Squares of differential operators for a quartic dispersion

(a) On the line, with p = −i d/dx, let H = p⁴ + (1/2)p² + 6x². Enclose E₀, the infimum of ⟨H⟩.
(b) As in (a), with H = p⁴ + p² + 6x².
(c) As in (a), with H = p⁴ + 3p² + 6x².

Bounds are rounded outwards (lower ones down, upper ones up). Gaps and percentages come from the rounded numbers as printed.

(a) H is real, so take ψ real. Products are reduced by parts: ∫fψψ′ = −½∫f′ψ², ∫fψ′ψ″ = −½∫f′ψ′² and ∫fψψ″ = ∫(½f″ψ² − fψ′²).

The squares
  ‖ψ″ + ψ‖² = ⟨p⁴ − 2p² + 1⟩
  (5/2)‖ψ′ + (38/25)xψ‖² = ⟨(5/2)p² + (722/125)x² − 19/5⟩
  (28/125)‖xψ‖² = ⟨(28/125)x²⟩
add up to ⟨H − 14/5⟩, so E₀ ≥ 14/5 = 2.8.

The state e^(−2x²/3) has ⟨p⁴⟩ = 4/3, ⟨p²⟩ = 2/3 and ⟨x²⟩ = 3/8, so E₀ ≤ 4/3 + 1/3 + 9/4 = 47/12 < 3.917.

The state (1 − x²/5)e^(−2x²/5) has ⟨p⁴⟩ = 524/425, ⟨p²⟩ = 58/85 and ⟨x²⟩ = 155/408, so E₀ ≤ 524/425 + 29/85 + 155/68 = 6551/1700 < 3.854.

So 2.800 ≤ E₀ ≤ 3.854, a gap of 28% of the height above the least value of H's Weyl symbol (3.82). Numerically (uncertified) E₀ ≈ 3.8219. On the same scale the lower bound misses it by 27%, and the upper bounds 3.917 and 3.854 by 2.5% and 0.84%.

(b) The squares
  ‖ψ″ + (2/3)ψ‖² = ⟨p⁴ − (4/3)p² + 4/9⟩
  (7/3)‖ψ′ + (11/7)xψ‖² = ⟨(7/3)p² + (121/21)x² − 11/3⟩
  (5/21)‖xψ‖² = ⟨(5/21)x²⟩
add up to ⟨H − 29/9⟩, so E₀ ≥ 29/9 > 3.22.

The state e^(−5x²/8) has ⟨p⁴⟩ = 75/64, ⟨p²⟩ = 5/8 and ⟨x²⟩ = 2/5, so E₀ ≤ 75/64 + 5/8 + 12/5 = 1343/320 < 4.20.

So 3.22 ≤ E₀ ≤ 4.20, a gap of 24% of the height above the least value of H's Weyl symbol (4.13). Numerically (uncertified) E₀ ≈ 4.127. On the same scale the lower bound misses it by 22%, and the upper by 1.8%.

(c) The squares
  ‖ψ″ + (1/3)ψ‖² = ⟨p⁴ − (2/3)p² + 1/9⟩
  (11/3)‖ψ′ + (14/11)xψ‖² = ⟨(11/3)p² + (196/33)x² − 14/3⟩
  (2/33)‖xψ‖² = ⟨(2/33)x²⟩
add up to ⟨H − 41/9⟩, so E₀ ≥ 41/9 > 4.55.

The state e^(−x²/2) has ⟨p⁴⟩ = 3/4, ⟨p²⟩ = 1/2 and ⟨x²⟩ = 1/2, so E₀ ≤ 3/4 + 3/2 + 3 = 21/4 = 5.25.

So 4.55 ≤ E₀ ≤ 5.25, a gap of 13% of the height above the least value of H's Weyl symbol (5.23). Numerically (uncertified) E₀ ≈ 5.225. On the same scale the lower bound misses it by 13%, and the upper by 0.48%.